Lower bounds from smaller clusters, for a biexciton with hole masses 2 and 1 and electron masses 3 and 2

Four point charges move in continuous three-dimensional space, with H = Σ pᵢ²/2mᵢ + Σᵢ<ⱼ qᵢqⱼ/rᵢⱼ and ħ = 1. Particles 1 to 4 have charges −1, +1, −1, +1 and masses 3, 2, 2, 1. E is the bottom of the spectrum, at zero total momentum. Labels such as 12 name groups of particles. Bound E by splitting H.

Bounds are rounded outwards (lower ones down, upper ones up). Gaps, and percentages of them, come from the printed numbers.

If H is split into pieces, E is at least the sum of their ground energies. An attraction −g/r with kinetic energy νk²/2, where the momentum k is conjugate to the separation, has the ground energy −g²/(2ν). An isolated pair has ν = 1/mᵢ + 1/mⱼ:
attracting pairs | g | ν | energy alone
12 | 1 | 5/6 | −0.6
14 | 1 | 4/3 | −0.375
23 | 1 | 1 | −0.5
34 | 1 | 1.5 | −1/3

Drop the repulsions (13, 24) and divide each particle's kinetic energy equally among its attractions. Rounded down, the pairs get ν₁₂ = 5/12; ν₁₄ = 2/3; ν₂₃ = 0.5; ν₃₄ = 0.75, so E ≥ −½[1/(5/12) + 1/(2/3) + 1/0.5 + 1/0.75] ≥ −3.6167. Better, particle 1 gives 0.79 to 12 and 0.21 to 14; 2 gives 0.64 to 12 and 0.36 to 23; 3 gives 0.81 to 23 and 0.19 to 34; 4 gives 0.51 to 14 and 0.49 to 34. Then ν₁₂ = 7/12; ν₁₄ = 0.58; ν₂₃ = ν₃₄ = 0.585, and E ≥ −½[1/(7/12) + 1/0.58 + 2 × 1/0.585] ≥ −3.4287.

At zero total momentum p₁ can be eliminated, and any combination Σcₙpₙ with cⱼ − cᵢ = 1 (and c₁ = 0) is conjugate to the separation of i and j. A semidefinite program picks
k₁₂ = p₂ + 0.572p₃ + 0.365p₄, ν₁₂ = 0.687
k₁₄ = 0.216p₂ + 0.359p₃ + p₄, ν₁₄ = 0.893
k₂₃ = −0.345p₂ + 0.655p₃ + 0.194p₄, ν₂₃ = 0.766
k₃₄ = −0.111p₂ − 0.418p₃ + 0.582p₄, ν₃₄ = 0.938
To three decimals, Σνk² is 0.831p₂² + 0.832p₃² + 1.331p₄² + 0.665p₂·p₃ + 0.664p₂·p₄ + 0.666p₃·p₄, and twice the kinetic energy is 0.833p₂² + 0.833p₃² + 1.333p₄² + 0.667p₂·p₃ + 0.667p₂·p₄ + 0.667p₃·p₄. Unrounded, the latter minus the former is positive semidefinite. So E ≥ −½[1/0.687 + 1/0.893 + 1/0.766 + 1/0.938] ≥ −2.4736.

A triple can also keep part of a repulsion. Each takes a positive part of the kinetic form, which fixes its three ν (rounded here, with their shares of the isolated values; the rest of each is spent in triples that lack that pair). Its energy is at least inf (hφ)/φ for its Hamiltonian h and any φ > 0 (Barta). Here log φ is a polynomial of 255 terms in compactified distances, and Bernstein expansions verify the infimum. With optimized shares:
124: potential −0.45/r₁₂ − 0.59/r₁₄ + 0.57/r₂₄, with ν₁₂ = 0.3710 (45%), ν₁₄ = 0.6030 (45%), ν₂₄ = 0.1402 (9.3%). Its pair 14 alone would have −0.2886, and the triple is above −0.29056.
123: potential −0.55/r₁₂ − 0.65/r₂₃ + 0.67/r₁₃, with ν₁₂ = 0.4528 (54%), ν₂₃ = 0.6014 (60%), ν₁₃ = 0.0820 (9.8%). Its pair 23 alone would have −0.3513, and the triple is above −0.35370.
234: potential −0.35/r₂₃ − 0.53/r₃₄ + 0.43/r₂₄, with ν₂₃ = 0.3736 (37%), ν₃₄ = 0.6680 (45%), ν₂₄ = 0.1029 (6.9%). Its pair 34 alone would have −0.2103, and the triple is above −0.21152.
134: potential −0.41/r₁₄ − 0.47/r₃₄ + 0.33/r₁₃, with ν₁₄ = 0.6404 (48%), ν₃₄ = 0.7361 (49%), ν₁₃ = 0.0267 (3.2%). Its pair 34 alone would have −0.1500, and the triple is above −0.19938.
So E ≥ −0.29056 − 0.35370 − 0.21152 − 0.19938 ≥ −1.0552.

Alternatively, keep all six forces. At each distance R of its nuclei, a hydrogen molecule's electrons lie above the clamped curve W(R), which includes 1/R and is bounded below separately. Let −ε(s) be the resulting lower bound on the nuclear motion sk²/2 + W, so that ε(0) = 1.1746. Reversing all charges, let 2 and 4 play the molecule's electrons, with an inverse mass of at least a = 0.5, and keep only the relative motion of 1 and 3, whose inverse masses, rounded down, add up to ν = 0.8333. Scaling gives s = ν/a ≥ 1.6, and E ≥ −ε/a = −1.0118/0.5 ≥ −2.0236. Better, give a share θ of the whole potential to this molecule, with a = 0.5, and the rest to a second, of opposite charges, in which 1 and 3 play the electrons, with inverse mass b = 0.3333. What is left lets the nuclei vibrate with s = (0.8333 − 2b)/a ≥ 0.33 and (1.5 − 2a)/b ≥ 1.5. So E ≥ −1.0380θ²/a − 1.0118(1 − θ)²/b, whose maximum, near θ = 0.594, is at least −1.2329. The value ε = 1.0118 isn't set by the well, but is all that is proved about W beyond R = 170.

From above, 200 correlated Gaussians give E ≤ −0.9435, in ball arithmetic. Relative to that energy:
pieces | E ≥ | gap | seconds
pairs, equal shares | −3.6167 | 283% | –
pairs, tuned shares | −3.4287 | 263% | –
pairs, mixed momenta | −2.4736 | 162% | 0.04
triples | −1.0552 | 12% | 89
one hydrogen molecule | −2.0236 | 114% | –
two hydrogen molecules | −1.2329 | 31% | –
Thus −1.0552 ≤ E ≤ −0.9435, from the row for triples. Triples close 93% of the gap that pairs leave.

The rest is uncertified. The triples' own trial energies add up to −1.0491, so up to about 5.5% of their gap comes from bounding them, and the rest from the splitting. With the repulsions dropped, the best triples would give about −2.40. In the Gaussian state the repulsion is 0.369 (13) and 0.347 (24), or 47% of the pairs' gap of 1.5301. Each triple's mean in that state exceeds its bound. The last column is the loss, relative to |E|, of the best splitting without that triple and its copies.
triple | mean | excess, over all copies | loss without it
124 | −0.25965 | 0.03091 | 19%
123 | −0.33054 | 0.02316 | 32%
234 | −0.18282 | 0.02870 | 15%
134 | −0.17056 | 0.02882 | 15%

The relaxations' optimal ⟨1/r⟩, beside the Gaussian state's:
pairs | coupling | pairs' optimum | triples' optimum | Gaussians
12 | −1 | 1.46 | 0.92 | 1.04
13 | +1 | dropped | 0.39 | 0.369
14 | −1 | 1.12 | 0.60 | 0.439
23 | −1 | 1.31 | 0.71 | 0.522
24 | +1 | dropped | 0.33 | 0.347
34 | −1 | 1.07 | 0.60 | 0.608